When does the well r/(1 + r)⁸ first bind in the s wave? Pointwise and averaged bounds

Take H = −∇² − g v(r) (ħ = 1, mass ½) in the continuum in three dimensions, with v(r) = r/(1 + r)⁸. Bound states with ℓ = 0 appear at g = g₁, g₂, …. Write the radial function at zero energy as f/r, and bound g₁ by iterating from f₀ = 1. Compare the start 1 − 1/(1 + r)³, and the case of v multiplied by 1/(1 + r)².

Bounds are rounded outwards (lower ones down, upper ones up), and Temple's parameter ρ is rounded down. Errors and gaps come from the printed numbers.

Let h = Gf be the bounded solution of −h″ = v f with h(0) = 0. G has a positive kernel and eigenvalues 1/gⱼ, so g₁ lies between the extremes of f/Gf for any positive f (Collatz–Wielandt). Put fₙ₊₁ = Gfₙ and y = 1 + r.

v f₀ = 1/y⁷ − 1/y⁸
f₁ = 1/105 − 1/(30y⁵) + 1/(42y⁶)
f₀/f₁ has its minimum 1/(1/105) = 105 at r = ∞, and diverges at r = 0. Indeed f₀ − 105f₁ = z⁵(7 − 5z)/2 ≥ 0, with z = 1/y.
v f₁ = 1/(105y⁷) − 1/(105y⁸) − 1/(30y¹²) + 2/(35y¹³) − 1/(42y¹⁴)
f₂ = 857/12612600 − 1/(3150y⁵) + 1/(4410y⁶) + 1/(3300y¹⁰) − 1/(2310y¹¹) + 1/(6552y¹²)
f₁/f₂ has its minimum (1/105)/(857/12612600) = 120120/857 ≈ 140.16 at r = ∞, and has its maximum, from the slopes, (1/42)/(8/63063) = 3003/16 = 187.6875 at r = 0. Then f₃ and f₄ are found in the same way, but not written out.

G is symmetric, so aᵢ₊ⱼ = ∫₀^∞ v fᵢ fⱼ dr depends only on i + j, and each aₖ/aₖ₊₁ is a Rayleigh quotient above g₁.
a₀ = 1/6 − 1/7 = 1/42 ≈ 0.02380952
a₁ = 1/630 − 1/735 − 1/330 + 1/210 − 1/546 = 8/63063 ≈ 0.0001268573, a₀/a₁ = 3003/16 = 187.6875
a₂ = 3923/4831130304 ≈ 8.120253×10⁻⁷, a₁/a₂ = 612864/3923 ≈ 156.2233
a₃ ≈ 5.3147936×10⁻⁹, a₂/a₃ ≈ 152.7859
a₄ ≈ 3.4914312×10⁻¹¹, a₃/a₄ ≈ 152.2239

Temple's inequality needs a number ρ ≤ g₂. Here Tr G = ∫ r v dr = 1/105 ≈ 0.0095238, so g₁ ≤ a₁/a₂ ≤ 156.3 gives g₂ ≥ 1/(1/105 − 1/156.3) ≥ 319. With ρ = 319, g₁ ≥ (ρaₖ₊₁ − aₖ)/(ρaₖ₊₂ − aₖ₊₁) if the numerator is positive, and k = 0 gives about 0.0166579/0.000132179. The row for fₙ gives the extremes of fₙ₋₁/fₙ, and then Temple's lower and Rayleigh's upper bound from the unrounded moments up to a₂ₙ, each pair with its relative gap.

iterate | least ratio | greatest | gap/g₁ | Temple | Rayleigh | gap/g₁
f₁ | 105 | none | open | 126 | 156.3 | 20%
f₂ | 140 | 188 | 32% | 151.71 | 152.23 | 0.34%
f₃ | 149.4 | 156.3 | 4.5% | 152.086 | 152.1036 | 0.012%
f₄ | 151.56 | 152.79 | 0.81% | 152.09867 | 152.09930 | 0.00041%

A validated node count gives 152.099130 < g₁ < 152.099131, and g₂ ≈ 799.0. Measured from the middle of that interval, the last step divided the least ratio's error by 5.0 and Rayleigh's by 26. Knowing g₂ ≥ 799 would raise Temple's bound at f₂ to 152.0916, and cut its error from 0.26% to 0.0050%.

Starting instead from f₀ = 1 − 1/(1 + r)³:
v f₀ = 1/y⁷ − 1/y⁸ − 1/y¹⁰ + 1/y¹¹
f₁ = 17/2520 − 1/(30y⁵) + 1/(42y⁶) + 1/(72y⁸) − 1/(90y⁹)
f₀/f₁ has an interior minimum just above 143.1 at r ≈ 1.1, and has its maximum, from the slopes, 3/(4/315) = 945/4 = 236.25 at r = 0.
v f₁ = 17/(2520y⁷) − 17/(2520y⁸) − 1/(30y¹²) + 2/(35y¹³) − 1/(42y¹⁴) + 1/(72y¹⁵) − 1/(40y¹⁶) + 1/(90y¹⁷)
f₂ = 2273/50450400 − 17/(75600y⁵) + 17/(105840y⁶) + 1/(3300y¹⁰) − 1/(2310y¹¹) + 1/(6552y¹²) − 1/(13104y¹³) + 1/(8400y¹⁴) − 1/(21600y¹⁵)
f₁/f₂ has its minimum (17/2520)/(2273/50450400) = 340340/2273 ≈ 149.73 at r = ∞, and has its maximum, from the slopes, (4/315)/(12193/151351200) = 1921920/12193 ≈ 157.62 at r = 0.
a₀ = 1/6 − 1/7 − 2/9 + 1/5 + 1/12 − 1/13 = 131/16380 ≈ 0.007997558
a₁ ≈ 0.00005222898, a₀/a₁ = 586458180/3829933 ≈ 153.1249
a₂ ≈ 3.430188×10⁻⁷, a₁/a₂ ≈ 152.2627
So a₁/a₂ gives g₁ ≤ 152.27, an error of 0.11% instead of 2.8%, and f₁/f₂ lies between 149.7 and 157.7, a gap of 5.3% instead of 32%.

For v multiplied by 1/(1 + r)², from f₀ = 1:
v f₀ = 1/y⁹ − 1/y¹⁰
f₁ = 1/252 − 1/(56y⁷) + 1/(72y⁸)
f₀/f₁ has its minimum 1/(1/252) = 252 at r = ∞, and diverges at r = 0. Indeed f₀ − 252f₁ = z⁷(9 − 7z)/2 ≥ 0, with z = 1/y.
v f₁ = 1/(252y⁹) − 1/(252y¹⁰) − 1/(56y¹⁶) + 2/(63y¹⁷) − 1/(72y¹⁸)
f₂ = 103/8636544 − 1/(14112y⁷) + 1/(18144y⁸) + 1/(11760y¹⁴) − 1/(7560y¹⁵) + 1/(19584y¹⁶)
f₁/f₂ has its minimum (1/252)/(103/8636544) = 34272/103 ≈ 332.74 at r = ∞, and has its maximum, from the slopes, (1/72)/(7/220320) = 3060/7 ≈ 437.14 at r = 0.
a₀ = 1/8 − 1/9 = 1/72 ≈ 0.01388889
a₁ = 1/2016 − 1/2268 − 1/840 + 1/504 − 1/1224 = 7/220320 ≈ 0.00003177197, a₀/a₁ = 3060/7 ≈ 437.1429
a₂ = 151/1744934400 ≈ 8.653620×10⁻⁸, a₁/a₂ = 55440/151 ≈ 367.1523
a₃ ≈ 2.4051865×10⁻¹⁰, a₂/a₃ = 20769597/57727 ≈ 359.7900
a₄ ≈ 6.7064627×10⁻¹³, a₃/a₄ ≈ 358.6371
Tr G = 1/252 ≈ 0.0039683 and g₁ ≤ a₁/a₂ ≤ 367.2 allow ρ = 803. Temple's quotient at f₂ is about (1.06600×10⁻⁷)/(2.98010×10⁻¹⁰), so the moments give 357.70 ≤ g₁ ≤ 358.64, while f₁/f₂ lies between 332 and 438. These gaps are 0.26% and 30% of the node count's g₁ ≈ 358.4.